Counting the levels of the cut-off Coulomb potential

In the continuum in three dimensions, H = −½∇² + V(r) in atomic units, with V(r) = −1/(r + 1). For E = −0.006, −0.01 and −0.02, limit the number N(ℓ) of levels below E with angular momentum ℓ, and the total Σ(2ℓ + 1)N(ℓ).

Limits and their constants are rounded outwards to the digits shown (lower ones down, upper ones up), before being turned into whole counts. The tables' limits and the percentages come from the printed numbers.

In t = ln r, N(ℓ) counts the levels of −d²/dt² − q below −λ², where λ = ℓ + ½ and q = r²(E − V)/0.5. At E = −0.006, q = 2r²/(1 + r) − 0.012r², which peaks at r ≈ 83 and vanishes at 166. As q ≤ 81.36 ≤ 9.5², only ℓ ≤ 8 can count (Hardy). Each nodal interval needs its own share of ∫q₊^p dt, where q₊ = max(q, 0) (Bargmann for p = 1, otherwise Glaser–Martin–Grosse–Thirring):
∫q₊ dt ≈ 156.43, times 1/2, gives N ≤ 78.22/λ
∫q₊² dt ≈ 8642.3, times 3/16, gives N ≤ 1621/λ³
∫q₊⁴ dt ≈ 3.9448×10⁷, times 945/8192, gives N ≤ 4551000/λ⁷
∫√q₊ dt ≈ 25.853, times 2/π, gives N ≤ 16.46, as V is monotonic (Calogero–Cohn)
Solvable wells in t, with y ∝ r^b, give both limits. Morse's c + A(2y − y²) has ⌈(√A − √(λ² − c))/|b| − ½⌉ levels. A negative count means none. Interval arithmetic proves:
(a) Aimed at ℓ = 0, y = r/83 allows q ≥ −1.9 + 83(2y − y²), so N ≥ ⌈8.610 − √(λ² + 1.9)⌉.
(b) Aimed at ℓ = 6, y = r/83 allows q ≤ 0.42 + 81(2y − y²), so N ≤ ⌈8.500 − √(λ² − 0.42)⌉ for λ² > 0.42.
(c) Aimed at ℓ = 0, y = r/90 allows q ≤ 87(2y − y²), so N ≤ ⌈8.828 − λ⌉.
The table has the three integral limits that depend on λ, which are to be rounded down, and the lettered ones, which are to be rounded up. Then come the range that all the limits prove, Calogero and Cohn's included, and the true N from a validated node count.
ℓ | p=1 | p=2 | p=4 | (a) | (b) | (c) | proved | N
0 | 156.5 | 13000 | 583000000 | 7.14 | none | 8.33 | 8–9 | 8
1 | 52.2 | 481 | 267000 | 6.57 | 7.15 | 7.33 | 7–8 | 7
2 | 31.3 | 104 | 7460 | 5.75 | 6.09 | 6.33 | 6–7 | 6
3 | 22.4 | 37.9 | 708 | 4.84 | 5.07 | 5.33 | 5–6 | 5
4 | 17.4 | 17.8 | 122 | 3.90 | 4.05 | 4.33 | 4–5 | 4
5 | 14.3 | 9.75 | 29.9 | 2.93 | 3.04 | 3.33 | 3–4 | 3
6 | 12.1 | 5.91 | 9.29 | 1.96 | 2.04 | 2.33 | 2–3 | 2
7 | 10.5 | 3.85 | 3.41 | 0.98 | 1.03 | 1.33 | 1–2 | 1
8 | 9.21 | 2.64 | 1.42 | −0.01 | 0.03 | 0.33 | 0–1 | 1
The total, 221, is bracketed by 8 + 21 + 30 + 35 + 36 + 33 + 26 + 15 = 204 and 9 + 24 + 35 + 42 + 45 + 44 + 39 + 30 + 17 = 285. For ℓ ≤ 8, Bargmann alone allows 1387, and all the integrals 626. Numerically, as λ rises from ½, N drops at λ ≈ 1.090, 2.271, 3.363, 4.417, 5.454, 6.480, 7.499 and 8.514. These have Σλ ≈ 39.088 and Σλ³ ≈ 1610.4, which are 50% and 99% of their Lieb–Thirring limits, 78.22 and 1621.

At E = −0.01, q = 2r²/(1 + r) − 0.02r², which peaks at r ≈ 50 and vanishes at 99.0. As q ≤ 48.04 ≤ 7.5², only ℓ ≤ 6 can count. The integrals are about 90.780, 2977.1, 4750000 and 19.391, so N ≤ 45.39/λ, 558.3/λ³, 548000/λ⁷ and 12.35.
(a) Aimed at ℓ = 0, y = r/50 allows q ≥ −2 + 50(2y − y²), so N ≥ ⌈6.571 − √(λ² + 2)⌉.
(b) Aimed at ℓ = 0, y = r/50 allows q ≤ 0.04 + 48(2y − y²), so N ≤ ⌈6.429 − √(λ² − 0.04)⌉.
ℓ | p=1 | p=2 | p=4 | (a) | (b) | proved | N
0 | 90.8 | 4470 | 70200000 | 5.07 | 5.98 | 6 | 6
1 | 30.3 | 166 | 32100 | 4.50 | 4.95 | 5 | 5
2 | 18.2 | 35.8 | 898 | 3.69 | 3.94 | 4 | 4
3 | 12.97 | 13.1 | 85.2 | 2.79 | 2.94 | 3 | 3
4 | 10.1 | 6.13 | 14.7 | 1.85 | 1.94 | 2 | 2
5 | 8.26 | 3.36 | 3.60 | 0.89 | 0.94 | 1 | 1
6 | 6.99 | 2.04 | 1.12 | −0.09 | −0.06 | 0 | 0
The total is exactly 6 + 15 + 20 + 21 + 18 + 11 = 91.

At E = −0.02, q = 2r²/(1 + r) − 0.04r², which peaks at r ≈ 25 and vanishes at 49.0. As q ≤ 23.08 ≤ 5.5², only ℓ ≤ 4 can count. The integrals are about 42.156, 669.20, 247480 and 12.889, so N ≤ 21.08/λ, 125.5/λ³, 28550/λ⁷ and 8.21.
(a) Aimed at ℓ = 0, y = r/25 allows q ≥ −2 + 25(2y − y²), so N ≥ ⌈4.500 − √(λ² + 2)⌉.
(b) Aimed at ℓ = 0, y = r/25 allows q ≤ 0.08 + 23(2y − y²), so N ≤ ⌈4.296 − √(λ² − 0.08)⌉.
ℓ | p=1 | p=2 | p=4 | (a) | (b) | proved | N
0 | 42.2 | 1010 | 3660000 | 3.00 | 3.89 | 3–4 | 4
1 | 14.1 | 37.2 | 1680 | 2.43 | 2.83 | 3 | 3
2 | 8.44 | 8.04 | 46.8 | 1.62 | 1.82 | 2 | 2
3 | 6.03 | 2.93 | 4.44 | 0.72 | 0.81 | 1 | 1
4 | 4.69 | 1.38 | 0.77 | −0.22 | −0.19 | 0 | 0
The total, 30, is bracketed by 3 + 9 + 10 + 7 = 29 and 4 + 9 + 10 + 7 = 30.